The monomer–dimer gas on the trellis lattice with two types of bond

The infinite trellis lattice has sites A and B in each cell (r₁,r₂). With a bare letter meaning cell 0, the bonds of type 1 are the translates of A–B, A–B(−1,0) and A–B(0,−1); those of type 2 are the translates of A–A(1,0) and B–B(1,0). Dimers cover bonds, no two sharing a site, with activity z on type 1 and 2z on type 2, where z = 1. Bound the pressure p = lim (ln Z)/N per site.

Bounds are rounded outwards (lower ones down, upper ones up). Gaps and percentages come from the printed numbers.

By Heilmann–Lieb the matching polynomial's roots are real, with squares x ≤ 4×6 = 24, as a path continues along bonds of total weight at most 6. So p is the mean of g(x) = ½ ln(1 + x), whose derivatives alternate in sign. By Godsil, ⟨xᵏ⟩ counts closed walks of length 2k on the tree of self-avoiding paths, each outward step weighted by its activity over z.

From any site, the paths of 1, 2, … steps weigh 7, 38, 196, 968, 4756, and the closed walks of 2, 4, … steps 7, 7² + 3×6 + 2×2×5 = 87, 7³ + 2×7×38 + 3×6² + 2×2×5² + 196 = 1279, then 20367 and 339787.
With two rings of 3 bonds per cell, of total weight 4, the mean first departs from that on the tree of all non-reversing paths at k = 3: 1291 − 6×4/2 = 1279.

For k = 0, 1, …, the moments mₖ = ⟨xᵏ⟩ begin 1, 7, 87, 1279, 20367, 339787, 5844249, 102707675. The means of (24 − x)xᵏ begin 17, 81, 809, 10329, 149021, 2310639.

A Gauss, Radau or Lobatto rule replaces the spectrum by a few weighted nodes with the same moments up to order K, fixing none, one or both ends of x's range as nodes. The others are the roots of a polynomial that is orthogonal under the weight which vanishes at those ends. The rule integrates a Hermite interpolant of g, whose remainder has one sign, so rules with a node at 0 give lower bounds and the others upper bounds.
K = 1: Lobatto gives (17/24) g(0) + (7/24) g(24), so p ≥ 0.469.
   Gauss gives g(7), so p ≤ 1.040.
K = 2: Radau gives (38/87) g(0) + (49/87) g(87/7), so p ≥ 0.731.
   Radau gives (289/327) g(81/17) + (38/327) g(24) ≈ 0.7741 + 0.1870, so p ≤ 0.962.
K = 3: Lobatto gives (899/2427) g(0) + 0.5788 g(809/81) + (173/3405) g(24) ≈ 0 + 0.6936 + 0.0818, so p ≥ 0.775.
   Gauss, from the roots of 19x² − 335x + 692, gives 0.64128 g(2.3895) + 0.35872 g(15.242) ≈ 0.3914 + 0.5000, so p ≤ 0.892.
K = 4: Radau, from the roots of 173x² − 3912x + 17011, gives 0.2750 g(0) + 0.47270 g(5.8746) + 0.2523 g(16.74) ≈ 0 + 0.4556 + 0.3628, so p ≥ 0.818.
   Radau, from the roots of 899x² − 13758x + 22771, gives 0.5770 g(1.888) + 0.4008 g(13.42) + 0.02223 g(24) ≈ 0.306 + 0.535 + 0.036, so p ≤ 0.877.
K = 5: Lobatto, from the roots of 45542x² − 928635x + 3467437, gives 0.2472 g(0) + 0.4483 g(4.922) + 0.2948 g(15.47) + 0.009719 g(24) ≈ 0 + 0.3987 + 0.4129 + 0.0156, so p ≥ 0.827.
   Gauss, from the roots of 4678x³ − 129519x² + 878501x − 864516, gives 0.4578 g(1.181) + 0.3541 g(8.877) + 0.1881 g(17.63) ≈ 0.1785 + 0.4055 + 0.2751, so p ≤ 0.860.
K = 6: Radau, from the roots of 144086x³ − 4711895x² + 43398685x − 97681636, gives 0.2000 g(0) + 0.3782 g(3.336) + 0.2756 g(11.17) + 0.1462 g(18.20) ≈ 0 + 0.277 + 0.344 + 0.216, so p ≥ 0.837.
   Radau, from the roots of 1714206x³ − 43705867x² + 264451545x − 221680148, gives 0.42148 g(0.99572) + 0.34903 g(7.7565) + 0.22529 g(16.744) + 0.0042041 g(24) ≈ 0.146 + 0.379 + 0.324 + 0.007, so p ≤ 0.856.

Gaps are relative to the last row's midpoint, p ≈ 0.846, and some odd K are skipped.
K | p ≥ | p ≤ | gap/p
6 | 0.837 | 0.856 | 2.2%
7 | 0.8400 | 0.8499 | 1.2%
8 | 0.8430 | 0.8487 | 0.67%
10 | 0.8447 | 0.8467 | 0.24%
12 | 0.84528 | 0.84594 | 0.078%
These rules and 12 exact moments took 0.4 s. The Mayer series begins 7/2 − 87/4 + 1279/6 − 20367/8 ≈ −2351, with growing terms. At K = 8, knowing only x ≤ 48 gives p ≤ 0.8494, and having no ceiling p ≤ 0.8499, which multiply the gap by 1.1 and 1.2.

The covered share of the sites is ρ = ⟨zx/(1 + zx)⟩. Its derivatives in x alternate too, and the rules without the top node are Padé approximants. These are the first few.
ρ ≤ 7z/(1 + 7z) = 0.8750
ρ ≥ 49z/(7 + 87z) ≥ 0.5212
ρ ≤ (133z + 692z²)/(19 + 335z + 692z²) ≤ 0.7888
ρ ≥ (1211z + 12333z²)/(173 + 3912z + 17011z²) ≥ 0.6420
ρ ≤ (32746z + 499647z² + 864516z³)/(4678 + 129519z + 878501z² + 864516z³) ≤ 0.7442
K = 12 gives 0.7064 ≤ ρ ≤ 0.7102. The Bethe approximation, which ignores rings, gives p ≈ 0.8472, and that lies 0.15% of p above the upper bound.